Density-matrix bounds for cyclic CH₄B₂ as the B1–B2 bond stretches, (6e, 8o)

The model geometry is planar C2v, with these bond lengths in Å: each B–C 1.58; B1–B2 1.51; C–H1, C–H2 1.09; B1–H3, B2–H4 1.19. Angles: H1–C–B1 154°, H3–B1–C 122°. From there B1–B2 is set to r = 1.4, 1.51, 1.7, 1.8, 2, 2.1 and 2.3 Å, with the other exactly given coordinates fixed. At each point H is the Coulomb Hamiltonian of 6 electrons in the 8 natural orbitals of a ¹A₁ CASSCF/cc-pVDZ solution, with 7 inner orbitals (4 a₁, 1 b₁, 2 b₂) kept full. This finite model is defined by its integrals in double precision, and its lower bounds say nothing about the continuum.

Orbitals at 1.51 Å (C2v labels; main atomic weights; outer means beyond the valence shells):
1 (b₂): σ(B–H); H3/H4 1s 46%, B 2p 33%
2 (a₁): σ(B–H); H3/H4 1s 49%, B 2s 29%
3 (a₁): σ(B1–B2); B 2p 77%, B 2s 16%
4 (b₂): σ*(B–B, B–H); B 2p 42%, B 2s 39%
5 (a₁): σ*(B–H); H3/H4 1s 48%, B 2s 25%
6 (b₂): σ*(B–B, B–H); B 2p 52%, H3/H4 1s 37%
7 (a₂): partly outer
8 (b₁): outer

E(r) is H's lowest singlet eigenvalue, in millihartree (mEh) from −89.460 hartree. The correlation energy will mean its depth below the restricted Hartree–Fock solution of H that is reached from Φ, the closed-shell determinant of these orbitals with most weight in that state. How do the lower bounds hold up along this path, and do MP2 or coupled cluster fall below them?

Energy bounds are rounded outwards (lower ones down, upper ones up), and MP2, CCSD and CCSD(T) energies towards E. The bounds' gaps, and the percentages that follow, come from the printed numbers.

⟨H⟩ is linear in the one- and two-electron density matrices (the moments), so its minimum under conditions that every state obeys is a lower bound, here certified in interval arithmetic. The minimizing moments are called the optimum. With annihilators a, occupations n = a†a and their total N, ⟨B†B⟩ ≥ 0 for any linear combination B of monomials aa (D), a†a† (Q) or a†a (G). For aaa (T1) or a†aa (T2), the three-electron terms cancel in ⟨B†B + BB†⟩ ≥ 0. The moments are spin-invariant, and obey the sum rules ⟨X(N − 6)⟩ = ⟨XS_z⟩ = 0 for X = 1 or a†a.

Full CI gives the trial state Ψ (¹A₁), which is numerically exact, so the gaps below are the lower bounds' own slack.
r | natural occupations | weight of Φ | correlation energy | E ≤
1.4 Å | 1.98 1.98 1.98 0.02 0.02 0.01 0.01 0.01 | 0.97 | 52.5 | −43.862
1.51 Å | 1.98 1.98 1.98 0.03 0.02 0.01 0.01 0.01 | 0.96 | 55.2 | −55.301
1.7 Å | 1.98 1.98 1.96 0.05 0.02 0.01 0.01 0.01 | 0.96 | 61.1 | −33.472
1.8 Å | 1.98 1.98 1.94 0.06 0.02 0.01 0.01 0.01 | 0.95 | 65.1 | −9.668
2 Å | 1.98 1.98 1.88 0.13 0.02 0.01 0.01 0.01 | 0.92 | 76.0 | 50.700
2.1 Å | 1.98 1.98 1.82 0.18 0.02 0.01 0.01 0.01 | 0.89 | 83.5 | 84.363
2.3 Å | 1.98 1.98 1.59 0.41 0.02 0.01 0.01 0.01 | 0.78 | 107 | 155.124

Lower bounds, with each gap as a share of the correlation energy:
r | DQ | DQG | DQG+T1 | DQG+T1+T2
1.4 Å | −100.3 (108%) | −46.02 (4.1%) | −44.729 (1.7%) | −43.878 (0.030%)
1.51 Å | −114.7 (108%) | −57.39 (3.8%) | −56.155 (1.5%) | −55.319 (0.033%)
1.7 Å | −98.5 (106%) | −35.52 (3.4%) | −34.319 (1.4%) | −33.493 (0.034%)
1.8 Å | −83.5 (113%) | −11.71 (3.1%) | −10.513 (1.3%) | −9.690 (0.034%)
2 Å | −64.3 (151%) | 48.62 (2.7%) | 49.849 (1.1%) | 50.676 (0.032%)
2.1 Å | −49.6 (160%) | 82.23 (2.6%) | 83.501 (1.0%) | 84.338 (0.030%)
2.3 Å | −4.5 (149%) | 152.75 (2.2%) | 154.176 (0.89%) | 155.096 (0.026%)
mean seconds | 0.05 | 0.09 | 0.2 | 1.3

Next is the DQG optimum, uncertified. An eigenvalue is the least value of a condition's mean square over B with coefficients of norm 1 (– if above −10⁻⁵).
r | DQG gap | largest difference from Ψ's occupations | T1 eigenvalue | T2 eigenvalue | gap closed by T1
1.4 Å | 2.158 | 0.0018 | −0.0023 | −0.0061 | 60%
1.51 Å | 2.089 | 0.0013 | −0.0023 | −0.0061 | 59%
1.7 Å | 2.048 | 0.0023 | −0.0025 | −0.0057 | 59%
1.8 Å | 2.042 | 0.0026 | −0.0027 | −0.0057 | 59%
2 Å | 2.08 | 0.0030 | −0.0032 | −0.0057 | 59%
2.1 Å | 2.133 | 0.0031 | −0.0035 | −0.0059 | 60%
2.3 Å | 2.374 | 0.0019 | −0.0041 | −0.0062 | 60%

At 1.51 Å, Ψ has the leading weights |22200000⟩ 0.965, |22020000⟩ 0.0077, |11201100⟩ 0.0041 (digits are occupations of that point's natural orbitals, in order). The DQG optimum violates T1, for example on orbitals 1, 2 [σ(B–H)], 3 [σ(B1–B2)] and 4 [σ*(B–B, B–H)]. Take B₁ = a₄↑a₂↑a₁↑ and B₂ = a₄↑a₃↑a₁↑ (braces are anticommutators).
rounded mean of | Ψ | DQG
{B₁†, B₁} = n₁↑n₂↑n₄↑ + (1−n₁↑)(1−n₂↑)(1−n₄↑) = 1 − n₁↑ − n₂↑ − n₄↑ + n₁↑n₂↑ + n₁↑n₄↑ + n₂↑n₄↑ | 0.0093 | 0.0101
{B₂†, B₂} = n₁↑n₃↑n₄↑ + (1−n₁↑)(1−n₃↑)(1−n₄↑) | 0.0022 | 0.0016
{B₁†, B₂} = [n₁↑n₄↑ − (1−n₁↑)(1−n₄↑)]a†₂↑a₃↑ = −(1 − n₁↑ − n₄↑)a†₂↑a₃↑ | 0.0029 | 0.0049
In the last column the cross term's size exceeds the Cauchy–Schwarz limit √(0.0101×0.0016) = 0.0040. For B = B₁ − 2B₂, ⟨B†B + BB†⟩ = 0.0101 + 4×0.0016 − 4×0.0049 = −0.0031, against 0.0065 in Ψ. Alone, this 2×2 block gains next to nothing.

That optimum also violates T2, for example on orbitals 3 [σ(B1–B2)], 7 [partly outer] and 8 [outer]. Take B₁ = a†₈↓a₇↑a₃↓ and B₂ = a†₇↓a₈↑a₃↓.
rounded mean of | Ψ | DQG
{B₁†, B₁} = n₃↓n₇↑(1−n₈↓) + (1−n₃↓)(1−n₇↑)n₈↓ = n₈↓ + n₃↓n₇↑ − n₃↓n₈↓ − n₇↑n₈↓ | 0.0023 | 0.0042
{B₂†, B₂} = n₃↓(1−n₇↓)n₈↑ + (1−n₃↓)n₇↓(1−n₈↑) | 0.0014 | −0.0001
{B₁†, B₂} = −[n₃↓ + (1−n₃↓)]a†₇↑a†₇↓a₈↓a₈↑ = −a†₇↑a†₇↓a₈↓a₈↑ | −0.0018 | −0.0020
The last column's −0.0001 for B₂ is already impossible, and the cross term makes it worse. For B = B₁ + 2B₂, ⟨B†B + BB†⟩ = 0.0042 − 4×0.0001 − 4×0.0020 = −0.0042, against 0.0007 in Ψ. Alone, this 2×2 block gains next to nothing.

At 2.3 Å, where the DQG gap is largest in mEh, Ψ has the leading weights |22200000⟩ 0.777, |22020000⟩ 0.200, |11201100⟩ 0.0048. The DQG optimum violates T2, for example on orbitals 2 [σ(B–H)], 3 [mixed], 4 [σ*(B1–B2)] and 5 [σ*(B–H)]. Take B₁ = a†₂↓a₅↑a₃↑ and B₂ = a†₃↓a₄↑a₃↑.
rounded mean of | Ψ | DQG
{B₁†, B₁} = (1−n₂↓)n₃↑n₅↑ + n₂↓(1−n₃↑)(1−n₅↑) = n₂↓ − n₂↓n₃↑ − n₂↓n₅↑ + n₃↑n₅↑ | 0.2045 | 0.2025
{B₂†, B₂} = n₃↑(1−n₃↓)n₄↑ + (1−n₃↑)n₃↓(1−n₄↑) | 0.0003 | 0.0001
{B₁†, B₂} = −[n₃↑ + (1−n₃↑)]a†₃↓a†₅↑a₄↑a₂↓ = −a†₃↓a†₅↑a₄↑a₂↓ | 0.0022 | 0.0150
In the last column the cross term's size exceeds the Cauchy–Schwarz limit √(0.2025×0.0001) = 0.0045. For B = B₁ − 9B₂, ⟨B†B + BB†⟩ = 0.2025 + 81×0.0001 − 18×0.0150 = −0.0594, against 0.1892 in Ψ. Alone, this 2×2 block gives E ≥ 152.78, closing 1.3% of the gap.

That optimum also violates T1, for example on orbitals 2 [σ(B–H)], 3 [mixed], 4 [σ*(B1–B2)] and 5 [σ*(B–H)]. Take B₁ = a₅↑a₃↓a₃↑ and B₂ = a₄↑a₃↑a₂↓.
rounded mean of | Ψ | DQG
{B₁†, B₁} = n₃↑n₃↓n₅↑ + (1−n₃↑)(1−n₃↓)(1−n₅↑) = 1 − n₃↑ − n₃↓ − n₅↑ + n₃↑n₃↓ + n₃↑n₅↑ + n₃↓n₅↑ | 0.2087 | 0.2064
{B₂†, B₂} = n₂↓n₃↑n₄↑ + (1−n₂↓)(1−n₃↑)(1−n₄↑) | 0.0008 | 0.0005
{B₁†, B₂} = −[n₃↑ + (1−n₃↑)]a†₃↓a†₅↑a₄↑a₂↓ = −a†₃↓a†₅↑a₄↑a₂↓ | 0.0022 | 0.0150
In the last column the cross term's size exceeds the Cauchy–Schwarz limit √(0.2064×0.0005) = 0.0102. For B = B₁ − 10B₂, ⟨B†B + BB†⟩ = 0.2064 + 100×0.0005 − 20×0.0150 = −0.0436, against 0.2447 in Ψ. Alone, this 2×2 block gains next to nothing.

MP2, CCSD (iterated from the CISD amplitudes) and CCSD(T) are floating-point values for the same H, on the restricted Hartree–Fock solution that Φ relaxes to.
r | HOMO–LUMO gap (hartree) | MP2 | CCSD | CCSD(T)
1.4 Å | 0.95 | −27.2 | −43.816 | −43.844
1.51 Å | 0.86 | −37.5 | −55.238 | −55.276
1.7 Å | 0.71 | −12.8 | −33.357 | −33.426
1.8 Å | 0.64 | 13.1 | −9.507 | −9.604
2 Å | 0.50 | 79.9 | 51.02 | 50.817
2.1 Å | 0.44 | 118.7 | 84.82 | 84.516
2.3 Å | 0.33 | 207.0 | 156.05 | 155.300
All the values shown lie above the upper bounds, and so above E.

One point's lower bound and another's upper bound enclose E(2.3 Å) − E(1.51 Å), which the trial energies put at 210.425.
conditions | at least | at most | width over that
DQG | 152.75 − (−55.301) = 208.051 | 155.124 − (−57.39) = 212.514 | 2.1%
DQG+T1 | 154.176 − (−55.301) = 209.477 | 155.124 − (−56.155) = 211.279 | 0.86%
DQG+T1+T2 | 155.096 − (−55.301) = 210.397 | 155.124 − (−55.319) = 210.443 | 0.022%
DQG proves that 1.51 Å is the lowest of these points in this orbital space, whereas DQ cannot rule out 1.4 Å, 1.7 Å, 1.8 Å or 2 Å.